Pairing of 14 active neutrons in the orbits above ¹⁰⁰Sn: quasi-spin bounds

Above a frozen core, the model keeps four levels (d5/2, g7/2, s1/2, d3/2) at ε = 0, 0.2, 2.4, 2.6 MeV, with room for 3, 4, 1, 2 time-reversed pairs. Of the 14 neutrons, one in d5/2 and one in d3/2 stay unpaired (seniority 2), and their fixed energy 2.6 is left out. With p_j pairs in level j, and S₊ = Σ S_j₊ creating a pair in any state,
H = 0.4 p₂ + 4.8 p₃ + 5.2 p₄ − G S₊S₋, G = 0.15 MeV.
Bound the lowest energy E in this sector.

Bounds are rounded outwards (lower ones down, upper ones up), and the terms that go into them to the safe side. Gaps come from the printed numbers, unless stated otherwise.

Blocking leaves Ω = 2, 4, 1, 1 places for 6 pairs. The levels are quasi-spins 1, 2, 1/2, 1/2, with S_j₊S_j₋ = p_j(Ω_j − p_j + 1). The Fermi sea p = (2, 4, 0, 0) gives E ≤ 1.6 − 0.15·(2·1 + 4·1) = 0.7. The total quasi-spin is ≤ 4, so its Casimir gives S₊S₋ ≤ 6·3 = 18 and E ≥ 1.6 − 0.15·18 = −1.1. The state φ that attains 18 fills each level to 3/4, and has energy (3/4)·11.6 − 2.7 ≤ 6.0000.

Schur complement. The state φ draws 6 of 8 places without replacement, so its energy variance is (6·2/7)·[50.72/8 − (11.6/8)²] ≤ 7.26429. Orthogonal to φ the quasi-spin is ≤ 3, so S₊S₋ ≤ 5·2 and H ≥ 1.6 − 0.15·10 = 0.1. The lower root of (6 − E)(0.1 − E) = 7.26429 gives E ≥ −0.9459.

Cauchy–Schwarz. Here the hole ordering S₊S₋ = S₋S₊ + 4 does better. With weights w = 0.06, 0.13, 0.4, 0.41 of sum 1, S₋S₊ ≤ Σ S_j₋S_j₊/w_j, so H ≥ Σ f_j(p_j) − 0.6 with convex f_j:
f₁ = −(0.15/0.06)(p + 1)(2 − p), increments 0, 5.0000
f₂ = 0.4 p − (0.15/0.13)(p + 1)(4 − p), increments −1.9077, 0.4000, 2.7077, 5.0154
f₃ = 4.8 p − (0.15/0.4)(p + 1)(1 − p), increments 5.1750
f₄ = 5.2 p − (0.15/0.41)(p + 1)(1 − p), increments 5.5659
The 6 smallest increments end at 5.0154 (next: 5.1750) and give p = (2, 4, 0, 0), so E ≥ 0 + 1.6 − 0.375 − 0.36586 − 0.6 ≥ 0.2591.

Pair vibrations (RPA). Close the lowest two levels, with six pairs and energy 1.6. Let b = S_j₋/√Ω_j above and S_j₊/√Ω_j below. Then b†b is at most the number of excitations and [b, b†] ≤ 1, so Bogoliubov's sum of squares for true bosons, if stable, still bounds H from below. The modes solve
2/z + 4/(z − 0.4) + 1/(4.8 − z) + 1/(5.2 − z) = 1/0.15.
At z = 1.27689 the left side is at most 1.56631 + 4.56158 + 0.28385 + 0.25490 < 1/0.15, so this chemical potential is stable, and the roots below that are ≤ 0.1017 and 1.27689. Their shifts from the closed levels give the zero-point energy, so E ≥ 1.6 − (0.1017 − 0) − (1.27689 − 0.4) ≥ 0.6214.

Two-level pieces. Write H as a sum of three pieces, each with one step of the spectrum and a share of G, so that E is at least the sum of their minima. With q pairs above level k, a piece is tridiagonal in q, for two quasi-spins that Perron–Frobenius makes maximal.
k | piece | quasi-spins | q | lowest ≥
1 | 0.4 q − 0.000015 S₊S₋ | 1, 3 | 4 to 6 | 1.59978
2 | 4.4 q − 0.14997 S₊S₋ | 3, 1 | 0 to 2 | −0.97654
3 | 0.4 q − 0.000015 S₊S₋ | 7/2, 1/2 | 0 to 1 | −0.00019
Piece 1 has diagonal (1.59979, 1.99982, 2.39991) and off-diagonal −0.000015·(√20, √12). Shifted by −1.59978, its pivots are 1.00×10⁻⁵, 0.400, 0.80 > 0.
Piece 2 has diagonal (−0.89982, 2.60036, 6.70042) and off-diagonal −0.14997·(√12, √20). Shifted by 0.97654, its pivots are 0.0767, 0.0590, 0.055 > 0.
Piece 3 has diagonal (−0.00018, 0.39976) and off-diagonal −0.000015·(√12). Shifted by 0.00019, its pivots are 1.00×10⁻⁵, 0.40 > 0.
Summing all three, E ≥ 0.6230.

The projected BCS state (S₁₊ + 0.92 S₂₊ + 0.039 S₃₊ + 0.035 S₄₊)⁶|blocked⟩/6! has a squared norm of about 0.523, the t⁶ coefficient of (1 + t)² (1 + 0.8464 t)⁴ (1 + 0.001521 t) (1 + 0.001225 t). It has ⟨p⟩ ≈ 1.99, 3.99, 0.0101, 0.00812 and, from unrounded values, Σ 2ε_j⟨p_j⟩ ≤ 1.685507 and ⟨S₊S₋⟩ ≥ 7.038271, so E ≤ 1.685507 − 0.15·7.038271 ≤ 0.62977. Barta's least and greatest local energies Hψ/ψ for a converged ψ > 0 (8 components, 10 ms) give 0.62955 ≤ E ≤ 0.62956, with ⟨p⟩ ≈ 1.99, 3.99, 0.0100, 0.00831. That upper bound is a gain of 0.07044 MeV on the sea, of which this projected state misses 0.30%.

The column G = 0.15 gives the gap from each lower bound above to 0.62956, as a share of that gain. The other two use their own gains, and retuned, unrounded bounds.
method | G = 0.0375 | G = 0.15 | G = 0.6 | time
Casimir | 11881% | 2455% | 250% | <1 ms
Schur | 28886% | 2237% | 103% | <1 ms
Cauchy–Schwarz | 2102% | 526% | 78% | 60 ms
bosons | 1.8% | 12% | 78% | 50 ms
two-level pieces | 8.6% | 9.3% | 7.9% | 50 ms